Is there a gap in a qubit chain with the moves 001 ↔ 100 and 101 ↔ 110?

Each site of an infinite chain has the states |0⟩, |1⟩, and H = Σhᵢ, where hᵢ acts on 3 consecutive sites as P₁ + P₂ + P₃, with orthogonal projectors on
P₁: 2|001⟩ − |100⟩
P₂: |101⟩ − |110⟩
P₃: |011⟩
Bound Δ, the infimum of the positive spectrum over all finite defects and domain walls between zero-energy states.

All bounds are rounded outwards (lower ones down, upper ones up). The percentage width comes from the printed bounds, as does the percentage after “at least”, which is rounded down.

The moves conserve the count N(1). Up to period 3, the repeating patterns on which no term acts are 0 and 1.

Upper bounds. H maps a finite defect in such patterns only to other shapes and positions of it, and any positive level among these is at least Δ (z is the Bloch phase per step, tried at ±1). A search of hundreds of defects for low levels gave these examples:
- …111 0 111… only hops, in steps of 1. On it 2H = 4 − z − z⁻¹. At z = 1 this is 1.
- …000 1 000… only hops, in steps of 2. On it 5H = 5 − 2z − 2z⁻¹. At z = 1 this is 1/5.
- …111 0000011 000… reaches more than 1000 shapes. Keeping 3, 10, 40, 200, 1000 of them, always adding the narrowest neighbour (widths up to 7, 7, 7, 9, 11), and minimizing ⟨H²⟩/⟨H⟩, which ignores zero modes, gives Δ ≤ 2.66, 0.432, 0.207, 0.1790, 0.1725.

On 4 sites, h₁+h₂ splits the strings on which it acts into connected classes:
0001 0100 (and 1 more with this spectrum): [[4,−2], [−2,1]]/5, eigenvalues 0, 1
0011 1001 1010 1100: [[18,−4,0,0], [−4,10,0,−4], [0,0,5,−5], [0,−4,−5,7]]/10, characteristic polynomial 50x⁴ − 200x³ + 247x² − 94x + 1, eigenvalues 0.0110, 0.714, 1.29, 1.99
0101 0110: [[1,−1], [−1,3]]/2, characteristic polynomial 2x² − 4x + 1, eigenvalues (2 − √2)/2, (2 + √2)/2
0111: 1
1011 1101 1110: [[3,−1,0], [−1,2,−1], [0,−1,1]]/2, characteristic polynomial (x − 1)(4x² − 8x + 1), eigenvalues (2 − √3)/2, 1, (2 + √3)/2

On 5 sites, h₁+h₂+h₃ has these classes:
00001 00100 10000: [[4,−2,0], [−2,5,−2], [0,−2,1]]/5, eigenvalues 0, 3/5, 7/5
00010 01000: [[4,−2], [−2,1]]/5, eigenvalues 0, 1
00011 01001 01010 01100: [[18,−4,0,0], [−4,10,0,−4], [0,0,5,−5], [0,−4,−5,17]]/10, characteristic polynomial (5x² − 12x + 3)(5x² − 13x + 7), eigenvalues (6 − √21)/5, (13 − √29)/10, (13 + √29)/10, (6 + √21)/5
00101 00110 10001 10010 10100 11000: [[13,−5,−4,0,0,0], [−5,23,0,−4,0,0], [−4,0,10,0,−4,0], [0,−4,0,10,0,−4], [0,0,−4,0,7,−5], [0,0,0,−4,−5,7]]/10, characteristic polynomial (5x − 3)(5x − 7)(50x⁴ − 250x³ + 377x² − 171x + 2), eigenvalues 0.0120, 3/5, 0.819, 7/5, …
00111 10011 10101 10110 11001 11010 11100: [[18,−4,0,0,0,0,0], [−4,20,0,0,−4,0,0], [0,0,10,−5,−5,0,0], [0,0,−5,20,0,−5,0], [0,−4,−5,0,15,0,−4], [0,0,0,−5,0,10,−5], [0,0,0,0,−4,−5,7]]/10, eigenvalues 0.124, 0.666, 1.03, 1.44, …
01011 01101 01110: [[3,−1,0], [−1,4,−1], [0,−1,3]]/2, eigenvalues 1, 3/2, 5/2
01111: 1
10111 11011 11101 11110: [[3,−1,0,0], [−1,4,−1,0], [0,−1,2,−1], [0,0,−1,1]]/2, characteristic polynomial (x − 1)(2x³ − 8x² + 8x − 1), eigenvalues 0.145, 1, 1.40, 2.45

Lower bounds. Let εₘ be the least nonzero level of m consecutive terms with open ends. Terms more than 2 apart commute, so their products are ≥ 0, and ‖h‖ ≤ 1. Squaring the block and adding its translates, as Knabe did, then gives Δ ≥ (mεₘ − 2²)/(m − 2), which no length below makes positive. More flexibly, a semidefinite program makes Σᵢⱼhᵢhⱼ/(m − |i − j|) − γΣhᵢ/m + Y⊗1 − 1⊗Y ≥ 0 on the block, where Y acts on the excited states of m − 1 terms, within each class of strings that they connect. Over all translates Y cancels and only distant products are missing, so H² ≥ γH and Δ ≥ γ.
m | largest matrix | εₘ ≥ | in the class of | unknowns in Y | γ | seconds
3 | 7 | 0.0120 | 00101 | 22 | 0.0198 | 0.06
4 | 13 | 0.0124 | 000011 | 80 | 0.135 | 0.08
5 | 24 | 0.0122 | 0000101 | 283 | 0.159 | 0.1
6 | 46 | 0.0122 | 00000011 | 1015 | 0.1672 | 0.6
7 | 86 | 0.0121 | 000000101 | 3714 | 0.1690 | 14
8 | 166 | 0.0121 | 0000000011 | – | not run | 0.1
9 | 314 | 0.0121 | 00000000101 | – | not run | 0.4

What mattered at m = 6. Each version of that inequality is limited by a worst block state (uncertified), whose products at distance 0, 1, … add up to about the best γ, in units of its energy. With Y = 0 it has 33, 55, 10, 2, <1, <1% of its energy on successive terms, whereas Y forces equal shares.
version | % of its energy in the leading parts of h | products by distance | γ
Y = 0 | P₃: 51, P₁: 42, P₂: 7 | 1.000, −1.170, −0.036, 0.038, 0.004, 0.001 | none
no products beyond distance 2 | P₂: 65, P₃: 23, P₁: 12 | 1.0000, −0.8963, −0.0152 | 0.0885
full | P₂: 68, P₃: 24, P₁: 8 | 1.000, −0.938, 0.057, 0.039, 0.008, 0.002 | 0.1672

So 0.1690 ≤ Δ ≤ 0.1725, a width of 2.0% of the upper bound. The level ε₉ ≤ 0.0122, with 30, 55, 11, 3, 1, <1, <1, ≈0, ≈0% of its energy on successive terms, lies at least 92% below Δ: the ends put it inside the bulk gap.